4 to 6 fermions held together by an exponential well in one dimension

N identical fermions move in the one-dimensional continuum at zero total momentum, with H = Σpᵢ²/2m + Σv(rᵢⱼ) over all pairs and v(r) = −4 exp(−r). Units are ħ = m = 1. All have the same spin. Bound the bottom E of the spectrum for N = 4, 5 and 6.

Bounds are rounded outwards (lower ones down, upper ones up), with each boson energy in the summary rounded up. Gaps come from the printed numbers.

Pairs. At zero total momentum H is the sum over pairs of ap² + v with a = 2/N (Hall–Post), so an even pair is above that operator's lowest even level, and an odd pair above its lowest odd one (0 if there is none). Here every pair is odd.
Stars. H is also half the sum, over each choice of a central particle, of the others moving independently around it in ap² + v with a = 1/(N − 1) (Lévy-Leblond). They must fill its levels by Pauli's rule. Let Fₙ be the sum of the lowest n, and F′ₙ the same for particles that must vanish at the centre, which see each odd level twice. A spin state with n particles then contributes [(N − n)Fₙ + nF′ₙ₋₁]/2.
Upper bounds come from determinants of oscillator orbitals, the lowest being exp(−r²/2s). With Q quanta, their internal kinetic energy is (Q + (1/2)(N − 1))/2s, and their potential energy is a sum of Talmi integrals Iₖ, the means of v in the densities r²ᵏ exp(−r²/2s).

N = 4. At a = 1/2 the even and odd levels are at least −2.320 and −0.729. So E ≥ 6 × (−0.729) ≥ −4.38. At a = 1/3 the lowest states are at or above −2.495, −0.993, −0.392 and −0.074, so E ≥ 2 F′₃ = 2 × (−2.060) ≥ −4.12. The determinant has Q = 6 and ⟨H⟩ = 3.75/s + (475/64)I₁ − (159/16)I₂ + (465/32)I₃ − (175/16)I₄ + (315/64)I₅. At s = 1.33, I₀, I₁, … ≈ −1.935, −0.8283, −0.4577, −0.2829, −0.1868, −0.1290, so ⟨H⟩ ≈ 2.82 − 4.30 and E ≤ −1.48.

N = 5. At a = 2/5 the even and odd levels are at least −2.418 and −0.873. So E ≥ 10 × (−0.873) ≥ −8.73. At a = 1/4 the lowest states are at or above −2.611, −1.181, −0.559, −0.181 and −0.026, so E ≥ 2.5 F′₄ = 2.5 × (−2.724) ≥ −6.81. The determinant has Q = 10 and ⟨H⟩ = 6/s + ⟨V⟩. At s = 1.38, ⟨H⟩ ≈ 4.35 − 6.62 and E ≤ −2.27.

N = 6. At a = 1/3 the even and odd levels are at least −2.495 and −0.993. So E ≥ 15 × (−0.993) ≥ −14.90. At a = 1/5 the lowest states are at or above −2.696, −1.325, −0.696, −0.286, −0.082 and −0.002, so E ≥ 3 F′₅ = 3 × (−3.224) ≥ −9.68. The determinant has Q = 15 and ⟨H⟩ = 8.75/s + ⟨V⟩. At s = 1.45, ⟨H⟩ ≈ 6.034 − 9.155 and E ≤ −3.12.

Summary. The first bound puts every pair in the even level. The gap is between the best lower bound and the upper one, relative to the size of the lower bound.
N | no Pauli rule | parity | stars | upper bound | gap
4 | −13.92 | −4.38 | −4.12 | −1.48 | 64% (stars)
5 | −24.18 | −8.73 | −6.81 | −2.27 | 67% (stars)
6 | −37.43 | −14.90 | −9.68 | −3.12 | 68% (stars)
Subtracting the energy of a Gaussian state of as many bosons proves that antisymmetry costs at least −4.12 + 13.79 = 9.67 for N = 4, −6.81 + 23.99 = 17.18 for N = 5 and −9.68 + 37.16 = 27.48 for N = 6.